Squares of differential operators for a quartic dispersion

(a) On the line, with p = −i d/dx, let H = p⁴ + (1/2)px²p + 6x⁴ − 6x². Enclose E₀, the infimum of ⟨H⟩.
(b) As in (a), with H = p⁴ + 6px²p + 6x⁴ − 6x².

Bounds are rounded outwards (lower ones down, upper ones up). Gaps and percentages come from the rounded numbers as printed.

(a) H is real, so take ψ real. Products are reduced by parts: ∫fψψ′ = −½∫f′ψ², ∫fψ′ψ″ = −½∫f′ψ′² and ∫fψψ″ = ∫(½f″ψ² − fψ′²).

The squares
  ‖ψ″ − (1/4)x²ψ + (1/2)ψ‖² = ⟨p⁴ + (1/2)px²p − p² + (1/16)x⁴ − (1/4)x² − 1/4⟩
  (95/16)‖x²ψ − (54/95)ψ‖² = ⟨(95/16)x⁴ − (27/4)x² + 729/380⟩
  ‖ψ′ + xψ‖² = ⟨p² + x² − 1⟩
add up to ⟨H + 127/190⟩, so E₀ ≥ −127/190 > −0.669.

Mixing xψ′ into the squares does better:
  ‖ψ″ + (73/30)x²ψ + (23/10)xψ′ + (13/15)ψ‖² = ⟨p⁴ + (127/300)px²p − (121/30)p² + (5329/900)x⁴ − (2263/180)x² + 1631/450⟩
  (71/900)‖x²ψ + (63/71)xψ′ − (8/71)ψ‖² = ⟨(441/7100)px²p + (71/900)x⁴ − (41/180)x² + 2/225⟩
  (31/2130)‖xψ′ + ψ‖² = ⟨(31/2130)px²p⟩
  (121/30)‖ψ′ + (157/121)xψ‖² = ⟨(121/30)p² + (24649/3630)x² − 157/30⟩
  (7/726)‖xψ‖² = ⟨(7/726)x²⟩
These add up to ⟨H − 8/5⟩, so E₀ ≥ 8/5 = 1.6.

The state e^(−3x²/4) has ⟨p⁴⟩ = 27/16, ⟨px²p⟩ = 3/4, ⟨x⁴⟩ = 1/3 and ⟨x²⟩ = 1/3, so E₀ ≤ 27/16 + 3/8 + 2 − 2 = 33/16 < 2.063.

The state (1 + x²/2)e^(−x²) has ⟨p⁴⟩ = 105/83, ⟨px²p⟩ = 273/332, ⟨x⁴⟩ = 537/1328 and ⟨x²⟩ = 127/332, so E₀ ≤ 105/83 + 273/664 + 1611/664 − 381/166 = 150/83 < 1.808.

So 1.600 ≤ E₀ ≤ 1.808, a gap of 6.9% of the height above the least value of H's Weyl symbol (3.00). Numerically (uncertified) E₀ ≈ 1.7468. On the same scale the lower bounds −0.669 and 1.600 miss it by 81% and 4.9%, and the upper bounds 2.063 and 1.808 by 11% and 2.0%.

(b) The squares
  ‖ψ″ − (39/16)x²ψ + (29/16)ψ‖² = ⟨p⁴ + (39/8)px²p − (29/8)p² + (1521/256)x⁴ − (1131/128)x² − 407/256⟩
  (15/256)‖x²ψ − (1/3)ψ‖² = ⟨(15/256)x⁴ − (5/128)x² + 5/768⟩
  (9/8)‖xψ′‖² = ⟨(9/8)px²p⟩
  (29/8)‖ψ′ + (51/58)xψ‖² = ⟨(29/8)p² + (2601/928)x² − 51/16⟩
  (67/928)‖xψ‖² = ⟨(67/928)x²⟩
add up to ⟨H − 229/48⟩, so E₀ ≥ 229/48 > 4.770.

The state e^(−2x²/3) has ⟨p⁴⟩ = 4/3, ⟨px²p⟩ = 3/4, ⟨x⁴⟩ = 27/64 and ⟨x²⟩ = 3/8, so E₀ ≤ 4/3 + 9/2 + 81/32 − 9/4 = 587/96 < 6.115.

So 4.770 ≤ E₀ ≤ 6.115, a gap of 29% of the height above the least value of H's Weyl symbol (4.61). Numerically (uncertified) E₀ ≈ 6.1077. On the same scale the lower bound misses it by 29%, and the upper by 0.16%.